³³P in the s1/2–d3/2 shell model with pairing and quadrupole forces, spin 1/2

³³P is modelled as one proton and four neutrons outside an inert ²⁸Si core, in the finite basis of the orbits 1s1/2 and 0d3/2 at ε = 0 and 1.3 MeV. They interact only through isovector pairing of time-reversed states, with G = 0.6 MeV (so that a J = 0 pair in one orbit gains (j + ½)G), and the force −0.12 MeV·(r₁r₂/b²)² P₂(cos θ₁₂) between distinct nucleons, for oscillator orbitals of length b. Bound E, the lowest of the 6 levels with spin I = 1/2.

After allowing for any numerical error, bounds are rounded outwards (lower ones down, upper ones up). Gaps come from the printed numbers.

Diagonal elements of the interaction V, in MeV:
s1/2–s1/2, J = 0, 1: −0.60, 0
s1/2–d3/2, J = 1, 2: −0.24, −0.05 (T = 0) and 0.24, 0.05 (T = 1)
d3/2–d3/2, J = 0…3: −1.49, −0.06, 0.18, −0.06
Between J = 0 pairs in s1/2, d3/2, V ≈ [−0.60, −1.19; −1.19, −1.49].

Average over all determinants of protons (s1/2)¹, neutrons (s1/2)² (d3/2)². Pair counts times means of the unrounded V, isospin 0 then 1, are 1.5·0 + 1.5·(−0.600) for s1/2–s1/2, 1·(−0.120) + 5·0.120 for s1/2–d3/2 and 1·(−0.102) for d3/2–d3/2. With Σε = 2.6, this centroid, taken without regard to spin, is 2.08.

H is the sum over 10 pairs of V + (ε₁ + ε₂)/4, whose lowest eigenvalues, with their (J, T), are at least −1.917 (0, 1), −0.127 (1, 0), 0.019 (1, 0) and 0.276 (2, 0). So E ≥ 10·(−1.917) ≥ −19.17. By Sasaki's bound one pair state holds at most (5 − 1)/2 = 2 pairs, so filling the multiplets gives E ≥ 6·(−1.917) + 4·(−0.127) ≥ −12.01.

Minimizing ⟨H⟩ over two-body density matrices that obey necessary conditions gives a lower bound. Coupled to good angular momentum, the matrix has 15 entries, with ⟨I²⟩ = 3/4 and ⟨T²⟩ ≥ 15/4. D, Q and G require ⟨O†O⟩ ≥ 0 for O = aa, a†a† and a†a, and T1 and T2 require ⟨O†O + OO†⟩ ≥ 0 for a†a†a† and a†a†a, in blocks labelled by the rank and isospin of O. Where a row's optimum clearly violates a block not yet imposed, one is named. The last row gives up isospin averaging, to fix exactly Z = 1 valence proton.
conditions | blocks, largest size | E ≥ | gap | violated eigenvalue | time
D | 6, 3 | −10.523 | 582% | G(1, 0): −2.2 | 10 ms
DQ | 12, 3 | −9.384 | 521% | G(1, 0): −1.2 | 20 ms
DG | 14, 4 | −0.924 | 63% | Q(1, 0): −0.096 | 20 ms
DQG | 20, 4 | −0.880 | 60% | T1(1/2, 1/2): −0.049 | 30 ms
+T1 | 27, 5 | −0.846 | 58% | T2(3/2, 1/2): −0.025 | 40 ms
+T2 | 36, 17 | −0.742 | 53% | – | 90 ms
+sharp Z | 40, 33 | 0.220 | 0.70% | – | 0.3 s
From above, diagonalization (21 states, 6 ms) gives 0.233. So 0.220 ≤ E ≤ 0.233 MeV, with the lower bound from the +sharp Z row, whose own certificate isn't printed. Gaps to that upper bound are shares of 1.847 MeV, the trial state's gain below the centroid.

In the trial state, the DQG certificate's squares make up its gap of 1.113 MeV (G 87%, D 11%, Q 2%). Of its 8 G blocks, these matter most. Listed, from unrounded values, are the lowest eigenvalue at the DQ optimum, the MeV lost if the block is dropped, its squares' value in the trial state, and the main transitions in its leading square.
block | eigenvalue | loss | value | transitions
(1, 0) | −1.15 | 2.9 | 0.72 | 74% d3/2→s1/2, 14% s1/2→d3/2, 7% s1/2→s1/2
(2, 0) | −0.66 | 1.2 | 0.23 | 77% d3/2→s1/2, 23% s1/2→d3/2
(3, 0) | −0.29 | 0.43 | 0.02 | 100% d3/2→d3/2

The orbits' occupations (uncertified), and the number of pairs in the fullest J = 0 isotriplet:
optimum | s1/2 | d3/2 | pairs
DQ | 2.00 | 3.00 | 6.00
DQG | 2.49 | 2.51 | 2.01
+T1 | 2.64 | 2.36 | 2.07
+T2 | 2.68 | 2.32 | 2.08
diagonalization | 2.81 | 2.19 | 1.54

The lowest level of each of these spins, with the same H, has these two lower bounds and upper bound:
I | DQG | +T2, proton number fixed exactly | E ≤
1/2 | −0.88 | 0.22 | 0.24
3/2 | −0.48 | 0.81 | 1.47
5/2 | 0.26 | 2.01 | 2.21
7/2 | 2.00 | 3.95 | 3.96
Above the I = 1/2 level, I = 3/2 lies at 0.57 to 1.25, I = 5/2 lies at 1.77 to 1.99 and I = 7/2 lies at 3.71 to 3.74 MeV.